Boundary terms in a cluster bound for the ionic Hubbard model on a chain with four-rings and four sites per cell at n = 1

Spin-½ electrons move on an infinite one-dimensional lattice with sites A, B, C and D in each cell. Each cell's bonds, with the far end's cell offset in brackets, are of three types:
  α: A–D
  β: B–D, C–D
  γ: A–D(1), D–A(1)
Coordination numbers are 3 for A, 1 for B and C, and 5 for D.

  H = −Σ_bonds t T_ij + Σ_sites [(U/2) q_i² + ε q_i],

with T_ij = Σ_σ (c†_iσ c_jσ + h.c.) and q_i = n_i − 1. Here t = 1 and U = 5; ε = −3 on A, B and C; ε = 3 on D. There is n = 1 electron per site, and e is the ground-state energy per site.

Take the cluster A0 B0 D0 A1 D1, with sites numbered 1 to 5 in that order. Sites are named by position, so B1 is site B of cell 1. Which equalities between the means of equivalent operators raise its lower bound on e most, starting from equal weights?

Bounds are rounded outwards (lower ones down, upper ones up). Gaps and percentages come from the printed numbers.

Averaging a ground state over the lattice's symmetries keeps its energy and gives equivalent terms equal means. The equivalent sites are B ~ C. So if a cluster operator h has the same total coefficient, for each type of term, as one cell of H − μ Σ q_i, then 4e = ⟨h⟩, which is at least the lowest level λ of h over all sectors of particle number and Sᶻ. Each bound has its own best μ, and a cluster's means refer to a mixture of the lowest states of h with the right density. The cluster has the bonds α 13 45, β 23, γ 15 34. Equal weights give
  h = −0.5(T_13 + T_45) − 2 T_23 − (T_15 + T_34) + 1.25(q_1² + q_3² + q_4² + q_5²) + 5 q_2² − 1.5(q_1 + q_4) − 6 q_2 + 1.5(q_3 + q_5) − μ[0.5(q_1 + q_3 + q_4 + q_5) + 2 q_2],
and e ≥ −1.1958 at μ ≈ −2.17. The largest sector has 100 states. Some of the means that should agree are (uncertified)
  q_1² 0.373, q_4² 0.208;
  q_1 0.287, q_4 0.144;
  q_3² 0.447, q_5² 0.681;
  q_3 −0.370, q_5 −0.657;
  T_13 0.345, T_45 0.388;
  T_15 1.191, T_34 0.883.

Upper bounds come from trial states. Uncorrelated sites, filled at random so as to minimize just the on-site terms, have energy −0.25. A Hartree–Fock state (local spins up to 0.40, a net spin of 0.25 per site) gives e ≤ −0.8422. Matrix-product states of bond dimension 16, 40 and 100 give e ≤ −0.8605, −0.8735 and −0.8744, the last with Sᶻ = 1 per cell. A gap is the distance from a lower bound to −0.8744, relative to the energy −0.25 + 0.8744 = 0.6244 gained over the uncorrelated sites.

If operators F and G are equivalent in the lattice, a multiple of F − G may be added to h, and the best one forces ⟨F⟩ = ⟨G⟩. We write S_i for the spin at i, X_ij = Σ_σ (c†_iσ c_jσ + h.c.)(n_i,−σ − ½) and Y_ij = Σ_σ (c†_iσ c_jσ + h.c.)(n_i,−σ − n_j,−σ)². For the five types of operator whose means disagree most, among simple ones on up to three orbitals, imposing just the most violated relation gives
  T_15 − T_34, with mean 0.308: e ≥ −1.1884;
  q_3 − q_5, with mean 0.287: e ≥ −1.1745;
  Y_15 − Y_34, with mean 0.248: e ≥ −1.1921;
  q_5² − q_3², with mean 0.234: e ≥ −1.1776;
  X_34 − X_51, with mean 0.192: e ≥ −1.1787.
Each step below makes such trials and keeps the best, reoptimizing all coefficients. An arrow is a translation, and ~ another symmetry.
step | F | G | their sites | ⟨F⟩, ⟨G⟩ before | both after | lower bound | its rise as a share of the starting gap
1 | q_3 | q_5 | D0 → D1 | −0.370, −0.657 | −0.492 | −1.1745 | 6.6%
2 | S_3·S_4 | S_1·S_5 | D0 A1 ~ A0 D1 | −0.127, −0.308 | −0.202 | −1.1423 | 10%
3 | T_45 | T_13 | A1 D1 → A0 D0 | 0.618, 0.247 | 0.390 | −1.1353 | 2.2%
4 | T_15 | T_34 | A0 D1 ~ D0 A1 | 1.338, 1.076 | 1.184 | −1.1258 | 3.0%
5 | q_4 T_35 | q_1 T_35 | A1 D0 D1 ~ A0 D0 D1 | −0.024, −0.072 | −0.048 | −1.1237 | 0.7%
6 | S_1·S_3 | S_4·S_5 | A0 D0 → A1 D1 | −0.041, −0.076 | −0.043 | −1.1225 | 0.4%
7 | X_43 | X_15 | A1 D0 ~ A0 D1 | 0.295, 0.233 | 0.274 | −1.1217 | 0.2%
8 | X_13 | X_45 | A0 D0 → A1 D1 | 0.071, 0.030 | 0.054 | −1.1210 | 0.2%
9 | q_3² | q_5² | D0 → D1 | 0.564, 0.541 | 0.561 | −1.1188 | 0.7%

Steps 2, 5, 6, 7 and 8 bring in operators that h did not contain. Rounded to three decimals, the final certificate, at μ = −1.927, adds to h
  1.903(q_3 − q_5) + 0.912(S_3·S_4 − S_1·S_5) + 0.281(T_45 − T_13) + 0.362(T_15 − T_34) + 0.282(q_4 T_35 − q_1 T_35) + 0.197(S_1·S_3 − S_4·S_5) + 0.193(X_43 − X_15) + 0.156(X_13 − X_45) + 0.689(q_3² − q_5²).
With 0, 1, 2, … electrons the lowest levels are about 8.29, 0.72, −1.96, −3.85, −4.475, −4.475, −4.05, −2.82, −1.07, 4.23, 11.71. The proved minimum gives e ≥ −4.4755/4 ≥ −1.1189. A separate certificate, not shown, has less rounded coefficients, and its own minimum over all particle numbers gives −1.1188.

Optimizing the weights of H's terms imposes 6 relations and gives −1.1243. Whole families, with P_ij = c†_i↑ c†_i↓ c_j↓ c_j↑ + h.c., S_ij = ½ c†_i σ c_j + h.c. (σ being the Pauli matrices) and R_kij = c†_k↑ c†_k↓ (c_i↓ c_j↑ + c_j↓ c_i↑) + h.c., add to that:
family | more relations | lower bound | share of that gap closed
+ S_k·S_ij | 6 | −1.1197 | 1.8%
+ q_k T_ij | 6 | −1.1209 | 1.4%
+ q_k S_i·S_j | 6 | −1.1209 | 1.4%
+ q_k² S_i·S_j | 6 | −1.1211 | 1.3%
+ X_ij | 6 | −1.1214 | 1.2%
+ q_k² T_ij | 6 | −1.1218 | 1.0%
+ S_i·S_j | 2 | −1.1220 | 0.9%
+ R_kij | 6 | −1.1226 | 0.7%
+ q_i q_j² | 6 | −1.1227 | 0.6%
+ q_i q_j | 2 | −1.1235 | 0.3%
+ q_i² q_j² | 2 | −1.1235 | 0.3%
+ Y_ij | 2 | −1.1238 | 0.2%
+ q_k q_i q_j | 2 | −1.1240 | 0.1%
+ P_ij | 2 | −1.1241 | 0.1%
+ the families on up to two orbitals together | 22 | −1.1169 | 3.0%
+ the families on up to three orbitals together | 60 | −1.1141 | 4.1%
The first eight families' largest mismatches at the optimized weights are S_1·S_35 −0.083 against S_4·S_35 −0.140; q_4 T_35 −0.024 against q_1 T_35 −0.080; q_1 S_3·S_4 −0.047 against q_4 S_1·S_5 −0.063; q_1² S_3·S_4 −0.056 against q_4² S_1·S_5 −0.073; X_54 −0.086 against X_31 −0.131; q_4² T_35 0.045 against q_1² T_35 −0.010; S_1·S_3 −0.039 against S_4·S_5 −0.061; R_514 0.114 against R_314 0.088.
The last row took 4 s from a warm start, and the nine chosen relations reach 94% of its gain over their starting point.

The gap 0.2397 of the best bound splits among the terms of H by the difference of their uncertified means:
term | coefficient per site | mean in the bound | in the best trial state | part of the gap
q_i² on A | 0.625 | 0.3420 | 0.3032 | −0.024
q_i on A | −0.75 | 0.2690 | 0.2484 | 0.015
q_i² on B and C | 1.25 | 0.1689 | 0.1837 | 0.019
q_i on B and C | −1.5 | 0.1244 | 0.1603 | −0.054
q_i² on D | 0.625 | 0.5655 | 0.6048 | 0.025
q_i on D | 0.75 | −0.5178 | −0.5689 | −0.038
T_ij on α bonds | −0.25 | 0.3846 | 0.5587 | −0.044
T_ij on β bonds | −0.5 | 0.8469 | 0.7171 | 0.065
T_ij on γ bonds | −0.5 | 1.1923 | 0.6401 | 0.276

Result: −1.1141 ≤ e ≤ −0.8744, a gap of 38%. The lower bound comes from adding the families on up to three orbitals together, by a separate certificate that is not shown. The best mean-field energy found, −0.8422, is too high by 0.0322 to 0.2719.